The first gap of a non-separable two-dimensional optical lattice, without searching the zone

An atom in the infinite continuum has H = −(∂x² + 1.5∂y²) + V, of period 2π in each coordinate, with

V = −0.6 C₁ − 0.8 C₂ + 0.1 C₃
C₁ = cos x
C₂ = cos y
C₃ = cos x cos y

All quantities are dimensionless, and Eₙ(k) is the nth Bloch level. Bound Δ = min E₂(k) − max E₁(k).

Bounds are rounded outwards (lower ones down, upper ones up). Percentages and bounds on Δ come from the printed numbers.

First compare with separable potentials. For factors in [−1, 1], a product falls short of 1 by at most the sum of their shortfalls, and is at most the mean of their squares. Both bounds are exact at the origin:

−1 + cos x + cos y ≤ C₃ ≤ 1/2 + (1/4) cos 2x + (1/4) cos 2y
V ≥ V₋ = −0.1 − 0.5 cos x − 0.7 cos y
V ≤ V₊ = 0.05 − 0.6 cos x + 0.025 cos 2x − 0.8 cos y + 0.025 cos 2y

Their bands are sums of one-dimensional bands, whose edges are periodic or antiperiodic levels. Leaving out the constants:

axis | V₋: band 1 starts above | V₋: band 2 starts above | V₊: band 1 ends below
x | −0.114 | 0.464 | −0.085
y | −0.151 | 0.679 | −0.068

So E₁ ≤ 0.05 − 0.085 − 0.068 = −0.103 and, exciting along x, E₂ ≥ −0.1 + 0.464 − 0.151 = 0.213. That proves Δ ≥ 0.316.

Next put walls at x, y = ±π. Every Bloch state is allowed by free (Neumann) walls, and every state within hard (Dirichlet) walls obeys any Bloch condition. So at all k, E₂ is at least the second free level N₂, and E₁ at most the first hard level D₁. The box's states separate by parity. Term by term V ≥ −(0.6×1 + 0.8×1 + 0.1×1) = −1.5, and subdividing the cell proves V ≥ v = −1.31.

The factor cosⁿ(x/2) vanishes on the walls, and has ⟨−∂x²⟩ = n²/(8n − 4) and ⟨cos hx⟩ = n!²/[(n − h)!(n + h)!]. The product with n = 2 and 1 has kinetic energy 1/3 + 3/8, and ⟨C₁⟩ = 2/3, ⟨C₂⟩ = 1/2 and ⟨C₃⟩ = 1/3. So D₁ ≤ −0.058.

N₂ is the least of the second all-even free level and the other parities' lowest ones. To see how one is bounded, take the lowest that is odd only in x.

function | kinetic energy t | mean square
f₁ = sin(x/2) | 0.25 | 1/2
f₂ = sin(x/2) cos y | 1.75 | 1/4
f₃ = sin(3x/2) | 2.25 | 1/2
f₄ = sin(3x/2) cos y | 3.75 | 1/4
f₅ = sin(x/2) cos 2y | 6.25 | 1/4
f₆ = sin(3x/2) cos 2y | 8.25 | 1/4

C₁f₁ = −(1/2) f₁ + (1/2) f₃
C₂f₁ = f₂
C₃f₁ = −(1/2) f₂ + (1/2) f₄
Vf₁ = 0.3 f₁ − 0.85 f₂ − 0.3 f₃ + 0.05 f₄
C₁f₂ = −(1/2) f₂ + (1/2) f₄
C₂f₂ = (1/2) f₁ + (1/2) f₅
C₃f₂ = −(1/4) f₁ + (1/4) f₃ − (1/4) f₅ + (1/4) f₆
Vf₂ = −0.425 f₁ + 0.3 f₂ + 0.025 f₃ − 0.3 f₄ − 0.425 f₅ + 0.025 f₆

Orthogonal to f₁ and f₂, H ≥ t + v ≥ 2.25 − 1.31 = 0.94. So E = 0.22 is a lower bound if the Schur complement of H − E on f₁ and f₂ is nonnegative. Each other function lowers that by at most the product of its couplings over t + v − E, which leaves 1/2 × [[a, b], [b, c]], with
a = 0.33 − 0.09/0.72 − 0.00125/2.22 ≥ 0.204
c = 0.915 − 0.000625/0.72 − 0.045/2.22 − 0.0903125/4.72 − 0.0003125/6.72 ≥ 0.874
|b| = |−0.425 + 0.0075/0.72 + 0.0075/2.22| ≤ 0.412
As a > 0 and ac ≥ b², this level is at least 0.22. That is above the 0.213 from V₋.

In large bases of sines and cosines, Ritz's method and a Schur complement, with V ≥ −1.31 on the omitted functions, give:

walls | first function | its energy | lowest level | second level
free | 1 | 0 | [−0.332, −0.331] | [0.917, 0.918]
free | sin(y/2) | 0.775 | [0.539, 0.540] | –
free | sin(x/2) | 0.55 | [0.29145, 0.29146] | –
free | sin(x/2) sin(y/2) | 1.35 | [1.222, 1.223] | –
hard | cos(x/2) cos(y/2) | −0.05 | [−0.12321, −0.12320] | –

So N₂ ≥ 0.29145, from the sin(x/2) level, D₁ ≤ −0.12320, and Δ ≥ 0.41465. Conversely, E₂ ≤ 0.29146 at k = (1/2, 0) and E₁ ≥ −0.12321 at (1/2, 1/2), so Δ ≤ 0.41467. Reflected in the walls, a box's states are Bloch states, and here the walls lose nothing within the precision. Smaller bases, with at least one function for each level, fall short of that upper bound on Δ as follows.

kinetic energy up to | free functions | N₂ ≥ | D₁ ≤ | Δ ≥ | relative shortfall | time
1 | 5 | −0.18 | −0.04 | −0.14 | 134% | 16 ms
2.5 | 10 | 0.286 | −0.049 | 0.335 | 19% | 24 ms
5 | 17 | 0.2903 | −0.1223 | 0.4126 | 0.50% | 9 ms
10 | 33 | 0.29145 | −0.12320 | 0.41465 | 0.0048% | 12 ms

Moving one pair of walls to 0 and 2π gives N₂ ≥ −0.255 and D₁ ≤ 0.407 for x; N₂ ≥ −0.203 and D₁ ≤ 0.605 for y. Each of these fails to separate the bands.